Uncertainty principles compared for a cubic potential on the half-line

A particle on the half-line x > 0, with ψ(0) = 0, has H = −d²/dx² + V with V = 4x³ (ħ²/2m = 1). E₀ is its lowest energy. Find which inequalities for the kinetic energy T bound E₀, and how well.

Bounds are rounded outwards (lower ones down, upper ones up). Gaps and percentages come from the rounded numbers as printed.

Writing ψ = xf(x) makes f a radial function in 3 dimensions, with ∇²f = f″ + 2f′/x and weight x².

The radial field x^q has divergence (q + 2)x^(q − 1), so Cauchy–Schwarz gives 4T⟨x^(2q)⟩ ≥ (q + 2)²⟨x^(q − 1)⟩². The power means ⟨x^k⟩^(1/k) grow with k.

Hardy, q = −1. T ≥ (1/4)⟨1/x²⟩, so H ≥ U = 4x³ + 1/(4x²), and
  x²(U − 23/16) = 4x⁵ − 23x²/16 + 1/4 = x(x − 1/2)²(4x² + 4x + 3) + (9/16)(x − 2/3)² ≥ 0
gives E₀ ≥ 23/16 > 1.437.

Coulomb, q = 0. With s = 1/⟨1/x⟩, T ≥ 1/s², while ⟨x³⟩ ≥ s³. So ⟨H⟩ ≥ F = 4s³ + 1/s², and
  s²(F − 10/3) = 4s⁵ − 10s²/3 + 1 = s(s − 2/3)²(4s² + 16s/3 + 16/3) + (38/27)(s − 16/19)² + 1/513 ≥ 0
gives E₀ ≥ 10/3 > 3.333.

Heisenberg, q = 1. With s = √⟨x²⟩, T ≥ 9/(4s²), while ⟨x³⟩ ≥ s³. So ⟨H⟩ ≥ F = 4s³ + 9/(4s²), and
  s²(F − 83/15) = 4s⁵ − 83s²/15 + 9/4 = (s − 5/6)²(4s³ + 20s²/3 + 25s/3 + 2539/3480) + (18769/6264)(s − 209/274)² ≥ 0
gives E₀ ≥ 83/15 > 5.533.

Upper bound. The mean energy of any trial state is at least E₀. The state f = e^(−a²x²/2) has ⟨xⁿ⁺²⟩/⟨xⁿ⟩ = (n + 3)/(2a²) and ⟨x⟩ = 2/(√π·a), and kinetic energy 3a²/2. So ⟨H⟩ = 3a²/2 + 16/(√π·a³), which has a minimum near a = 1.55, and a = 19/12 gives E₀ ≤ 361/96 + 27648/(6859√π) < 6.035.

So 5.533 ≤ E₀ ≤ 6.035, a gap of 8.4% of the zero-point energy. Numerically (uncertified) E₀ ≈ 6.0078. On the same scale the lower bounds 1.437, 3.333 and 5.533 miss it by 76%, 45% and 7.9%, and the upper by 0.45%.